12 repelling beads joined by 18 springs

Classical beads a to l move in three dimensions. Each of the springs ab, ag, bc, bg, bk, cd, de, df, dl, ef, fg, fh, gh, hi, hj, ij, ik, il has the energy r²/2, and each of the 66 pairs of beads adds 1/r², r being their distance. Springs can cross. Enclose the lowest energy E₀.

Bounds are rounded outwards (lower ones down, upper ones up), the best c down, and energies in other dimensions up. Gaps come from the printed bounds.

For any w > 0, 1/r² ≥ m(w) − wr²/2 with m = √(2w), and equality at w = 2/r⁴. Giving each pair a weight w leaves Σ m(w) plus a quadratic form in the positions, with the matrix Ω = L − L(w), where L is the springs' graph Laplacian and L(w) that of the weights. So Ω ⪰ 0 proves E₀ ≥ Σ m(w).

Equal weights. The degrees are 2, 4, 2, 4, 2, 4, 4, 4, 4, 2, 2, 2, and det(λ − L) = λ(λ − 3)(λ² − 7λ + 8)(λ⁴ − 13λ³ + 56λ² − 90λ + 45)². Its lowest nonzero root, 0.9316, must cover the eigenvalue 12w of L(w), so w = 0.07763 (rounded down) and E₀ ≥ 26.00.

Paths. There are 18, 30, 15, 3 pairs at graph distances D = 1, 2, 3, 4. Try w = c/D⁴. By Cauchy–Schwarz a pair's r² is at most D times the sum of r² along a shortest path, so it loads each spring there by c/D³, shared equally among such paths. The loads, divided by c, are
bc bk cd dl ik il: 1 + 4/8 + 3/27 + 1/64 = 1.6267
fg fh gh: 1 + 4/8 + 3/27 + (1/2)/64 = 1.6189
bg df hi: 1 + 4/8 + 2/27 + (1/2)/64 = 1.5819
ag ef hj: 1 + 2/8 + 3/27 + (1/2)/64 = 1.3689
ab de ij: 1 + 2/8 + 1/27 + (1/2)/64 = 1.2948
Loads up to 1 keep Ω ⪰ 0, so c ≈ 0.6147. The unrounded c gives m ≈ 1.1088, 0.2772, 0.1232, 0.0693 and E₀ ≥ 30.33. Testing Ω directly allows c = 0.7165, for 32.74.

Free weights. E is convex in the Gram matrix of the beads, so its minimum in 11 dimensions is easy to find, and its unrounded distances give the best w, here rounded down.
pairs | D | r | w | m
ab de ij | 1 | 1.289 | 0.724 | 1.20333
ag ef hj | 1 | 1.303 | 0.694 | 1.17813
bc bk cd dl ik il | 1 | 1.441 | 0.463 | 0.96229
bg df hi | 1 | 1.369 | 0.569 | 1.06677
fg fh gh | 1 | 1.388 | 0.539 | 1.03827
ac ak ce el jk jl | 2 | 2.440 | 0.0564 | 0.33586
af ah eg eh fj gj | 2 | 2.590 | 0.0444 | 0.29799
bd bi di | 2 | 2.306 | 0.0706 | 0.37577
bf bh dg dh fi gi | 2 | 2.253 | 0.0776 | 0.39395
cf cg fl gk hk hl | 2 | 2.164 | 0.0912 | 0.42708
ck cl kl | 2 | 2.273 | 0.0749 | 0.38704
ad ai be bj dj ei | 3 | 3.161 | 0.02 | 0.20000
ae aj ej | 3 | 3.612 | 0.0117 | 0.15297
bl ci dk | 3 | 2.705 | 0.0373 | 0.27313
ch fk gl | 3 | 2.799 | 0.0325 | 0.25495
al cj ek | 4 | 3.764 | 0.00996 | 0.14114
Ω has the diagonal 0.307, 1.407, 0.549, 1.407, 0.307, 1.2, 1.2, 1.2, 1.407, 0.307, 0.549, 0.549, and exact elimination finds only the positive pivots 0.307, 1.16, 0.335, 0.642, 0.243, 0.362, 0.279, 0.02, 0.411, 0.002, 0.002. So E₀ ≥ 33.917. Weights of 14 digits (0.01 s) give 33.933682, and with the best of 150 descents in 3D,
33.933682 ≤ E₀ ≤ 33.933683.

Relative to the upper bound, the gap is 23% with equal weights, 11% with paths, 3.5% with the best c and under 0.0001% with free weights. The relaxed optimum spans 3 dimensions (numerically), with Σx² = 12.7, 12.7, 6.79 along its principal axes. The best energies found in 1D (65.2826) and in 2D (37.8233) obey the same bound.